The order of the levels of a well behind a barrier

In the continuum in three dimensions, H = −∇² + V(r) (ħ = 1, mass ½), with V(r) = 40(r − 3)e^(−r). A level's label starts with its number of radial nodes plus one. In what order do the lowest levels come, and how short a proof does each step have?

Bounds are rounded outwards (lower ones down, upper ones up), and each staircase's heights away from the curve that it bounds, sometimes with an extra margin. Gaps between levels come from the printed numbers.

At a fixed energy ε, the reduced radial function obeys w″ = Qw, with Q = ℓ(ℓ + 1)/r² + (V − ε). By Sturm's theorem its zeros count the sector's levels below ε, and raising Q can only remove zeros. So a staircase above Q can prove that one level is below ε, and a staircase below Q that the next is above. The table lists consecutive levels from a validated integration, with the running number of states, not counting spin. It then gives the gap to the next level, between the middles of their intervals and relative to the lower one's binding energy, a separating ε, and the fewest steps found for the two staircases, with at most 60 each and round radii.

level | E between | states | gap | ε | steps
1s | −60.90 and −60.89 | 1 | 34% | −50 | 4 + 2
1p | −39.94 and −39.93 | 4 | 27% | −35 | 10 + 8
2s | −29.33 and −29.32 | 5 | 17% | −27 | 19 + 8
1d | −24.42 and −24.41 | 10 | 28% | −21 | 10 + 11
2p | −17.69 and −17.68 | 13 | 29% | −15 | 19 + 6
1f | −12.60 and −12.59 | 20 | 8.8% | – | none found
3s | −11.49 and −11.48 | 21 | 25% | −10 | 35 + 21
2d | −8.573 and −8.572 | 26 | 42% | −7 | 22 + 17
3p | −4.953 and −4.952 | 29 | – | – | –

Two of these pairs of staircases are written out below. On a step of height ±k², let a be k times its length. Then y = w′/w becomes k(y + k tanh a)/(k + y tanh a) for +k², and k(y − k tan a)/(k + y tan a) for −k². w starts at zero, and the last step adds a zero if it's entered with y < −k. A wall is an infinitely high step, which starts w at zero or ends the count. Each row gives the radius where a step ends, its height (proved in interval arithmetic), a, the new y and the zeros so far. The proof itself uses unrounded a and y.

For 2s < −27, Q = 27 + 40(r − 3)e^(−r), and a staircase above Q must give at least two zeros:
r | height | a | y | zeros
0.13 | −73.8 | 1.117 | 4.192 | 0
0.18 | −67.2 | 0.4099 | 0.5159 | 0
0.225 | −61.6 | 0.3532 | −2.321 | 0
0.275 | −55.7 | 0.3732 | −5.970 | 0
0.34 | −48.7 | 0.4536 | −16.08 | 0
0.55 | −29.5 | 1.141 | 5.121 | 1
0.61 | −24.9 | 0.2994 | 2.719 | 1
0.66 | −21.3 | 0.2308 | 1.436 | 1
0.71 | −18 | 0.2121 | 0.4870 | 1
0.76 | −14.9 | 0.1930 | −0.2610 | 1
0.82 | −11.4 | 0.2026 | −0.9699 | 1
0.87 | −8.6 | 0.1466 | −1.475 | 1
0.93 | −5.6 | 0.1420 | −1.991 | 1
0.98 | −3.3 | 0.09083 | −2.395 | 1
1.05 | −0.2 | 0.03130 | −2.895 | 1
1.15 | 3.6 | 0.1897 | −3.556 | 1
1.35 | 9.9 | 0.6293 | −4.873 | 1
2.1 | 22.6 | 3.565 | 5.413 | 2
∞ | 27.8 | – | k ≈ 5.273 | 2

For 1d > −27, Q = 6/r² + 27 + (40r − 120)e^(−r), and a staircase below Q must give no zeros:
r | height | a | y | zeros
0.23 | 52.38 | 1.665 | 7.775 | 0
0.34 | 3.17 | 0.1958 | 4.402 | 0
0.68 | −9.8 | 1.064 | −0.3513 | 0
0.77 | −7.04 | 0.2388 | −1.030 | 0
0.87 | −4.19 | 0.2047 | −1.625 | 0
1 | −0.77 | 0.1141 | −2.191 | 0
1.2 | 3.56 | 0.3774 | −2.597 | 0
∞ | 9.48 | – | k ≈ 3.079 | 0

For 2p < −15, Q = 2/r² + 15 + (40r − 120)e^(−r), and a staircase above Q must give at least two zeros:
r | height | a | y | zeros
0.054 | wall | – | ∞ | 0
0.1 | 589.3 | 1.117 | 30.10 | 0
0.14 | 110.1 | 0.4197 | 16.03 | 0
0.18 | 17.6 | 0.1678 | 10.23 | 0
0.22 | −17.4 | 0.1669 | 6.742 | 0
0.27 | −32.9 | 0.2868 | 3.750 | 0
0.43 | −40.9 | 1.023 | −3.435 | 0
0.53 | −36 | 0.6000 | −12.39 | 0
0.82 | −20.4 | 1.310 | 3.160 | 1
0.91 | −16.2 | 0.3622 | 1.260 | 1
0.98 | −13.2 | 0.2543 | 0.2890 | 1
1.05 | −10.4 | 0.2257 | −0.4425 | 1
1.15 | −6.9 | 0.2627 | −1.203 | 1
1.25 | −3.7 | 0.1924 | −1.797 | 1
1.35 | −1 | 0.1000 | −2.314 | 1
1.5 | 2.6 | 0.2419 | −2.930 | 1
1.7 | 6.2 | 0.4980 | −3.891 | 1
2.7 | 14.5 | 3.808 | 4.171 | 2
∞ | 15.9 | – | k ≈ 3.987 | 2

For 1f > −15, Q = 12/r² + 15 + (40r − 120)e^(−r), and a staircase below Q must give no zeros:
r | height | a | y | zeros
0.35 | 38.26 | 2.165 | 6.351 | 0
0.49 | 3.47 | 0.2608 | 3.651 | 0
0.96 | −6.25 | 1.175 | −0.5188 | 0
1.15 | −3.23 | 0.3415 | −1.290 | 0
1.4 | 0.64 | 0.2000 | −1.660 | 0
∞ | 5.34 | – | k ≈ 2.311 | 0